A static Holstein distortion of the extended Hubbard model on the chain of edge-sharing hexagons at n = 1

Spin-½ electrons move on an infinite one-dimensional lattice with sites A, B, C, D, E, F, G and L in each cell. Each cell's bonds, with the far end's cell offset in brackets, are of two types:
  α (legs): A–B, B–E, C–D, D–G, E–F, G–L, F–A(1), L–C(1), with t = 1, V = 1.5
  β (rungs): A–C, E–G, with t = 0.5, V = 0.75
Coordination numbers are 3 for A, C, E and G, and 2 for B, D, F and L.

  H = Σ_bonds [−t T_ij + V q_i q_j] + Σ_sites (U/2) q_i²,

with T_ij = Σ_σ (c†_iσ c_jσ + h.c.) and q_i = n_i − 1. Here U = 2. There is n = 1 electron per site, and e is the ground-state energy per site. A static distortion adds u n_i to H on A and G, and subtracts it on C and E, at an elastic cost Ku² per site, with |u| ≤ 4. For which K does the minimum of Φ = e(u) + Ku² provably lie at u ≠ 0, and where?

Bounds on e, Φ and |u| are rounded outwards (lower ones down, upper ones up), and the limits on K down. Gaps come from the printed numbers.

Lower bounds come from Anderson's argument. In a symmetry-averaged state equivalent terms have equal means, so one cell of H − μ Σ q_i has the same mean as any cluster operator h with the same total coefficient for each type of term. That mean is at least the lowest level of h over all particle numbers. The equivalent sites are A ~ C ~ E ~ G and B ~ D ~ F ~ L. At u ≠ 0 only the symmetries that keep the distortion count, so some types split. The coefficients are optimized on the sites A0 B0 C0 E0, and then on A0 B0 D0 E0 F0 G0 L0, there with T_ij and S_i·S_j allowed on further pairs (S_i the spin at i), in 4 s a point. Sites are named by position, so B1 is site B of cell 1. Upper bounds are from matrix-product states of bond dimension up to 56. The gap between the two is given relative to the energy 1.263 that the undistorted trial state gains over uncorrelated sites, filled at random so as to minimize just the on-site terms. At u = 0 these have energy 0.

At u = 0, with sites numbered from 1 as listed, the coefficients on four sites round to
  h = −4.52 T_12 − 3.48 T_24 − T_13 + 1.75 q_1² + 1.05 q_3² + 1.2 q_4² + 4 q_2² + 6.69 q_1 q_2 + 5.31 q_2 q_4 + 1.5 q_1 q_3.
With 0, 1, 2, … electrons the lowest levels are about 21.50, 2.32, −10.02, −12.19, −12.914, −12.19, −10.02, 2.32, 21.50. The proved minimum gives e ≥ −12.9145/8 ≥ −1.615.

At u = 2, the coefficients on four sites, at μ = 0.5, round to
  h = −4 T_12 − 4 T_24 − T_13 + 2 q_1² + 4 q_2² + 0.37 q_3² + 1.63 q_4² + 6 q_1 q_2 + 6 q_2 q_4 + 1.5 q_1 q_3 + 3 q_1 − 0.41 q_3 − 4.59 q_4 − 2 q_2.
The levels are about 25.50, 4.55, −9.59, −12.16, −14.063, −14.065, −12.46, −0.51, 17.50. The proved minimum gives e ≥ −14.0647/8 ≥ −1.759. A separate certificate, not shown, has less rounded coefficients, and its own minimum over all particle numbers gives −1.758.

The table's other lower bounds, including all those on 7 sites, come from separate certificates that are not shown. Unless stated otherwise, what follows uses the better lower bound in each row.
u | lower bound, 4 sites | lower bound, 7 sites | upper bound | gap
0 | −1.615 | −1.402 | −1.263 | 11%
0.25 | −1.635 | −1.406 | – | –
0.5 | −1.640 | −1.414 | −1.271 | 11%
1 | −1.662 | −1.446 | −1.298 | 12%
1.5 | −1.700 | −1.501 | −1.347 | 12%
2 | −1.758 | −1.582 | −1.425 | 12%
2.5 | −1.851 | −1.688 | −1.536 | 12%
3 | −1.976 | −1.819 | −1.681 | 11%
4 | −2.297 | −2.143 | – | –

The lattice distorts if some trial state has Φ below the lower bound at u = 0:
  u = 0.5: −1.271 is too high
  u = 1: −1.298 is too high
  u = 1.5: −1.347 is too high
  u = 2: (−1.402 + 1.425)/2² proves it for K < 0.005
  u = 2.5: (−1.402 + 1.536)/2.5² proves it for K < 0.021
  u = 3: (−1.402 + 1.681)/3² proves it for K < 0.031
So u ≠ 0 for every K < 0.031. The bound from four sites would reach K < 0.007. If the trial energy at u = 0 were exact, the limit would be 0.046.

A symmetry reverses u, and e is concave in u since H is linear in it. So between grid points e lies above the chords of the lower bounds. At K = 0.025 the best trial state has Φ ≤ −1.681 + 0.025 × 3² ≤ −1.456.
range of u | slope of the chord | Φ is at least | verdict
0 to 0.25 | −0.016 | −1.405 | excluded
0.25 to 0.5 | −0.032 | −1.408 | excluded
0.5 to 1 | −0.064 | −1.421 | excluded
1 to 1.5 | −0.11 | −1.445 | excluded
1.5 to 2 | −0.162 | −1.482 | possible
2 to 2.5 | −0.212 | −1.532 | possible
2.5 to 3 | −0.262 | −1.594 | possible
3 to 4 | −0.324 | −1.743 | possible
Solving for the crossings, and rounding outwards, leaves 1.63 ≤ |u| ≤ 4.

At K = 0.017, u = 3 gives Φ ≤ −1.528, which leaves 2.09 ≤ |u| ≤ 4. At K = 0.05, u = 0 gives Φ ≤ −1.263, which leaves every u. At K = 0.2, u = 0 gives Φ ≤ −1.263, which leaves |u| ≤ 0.95.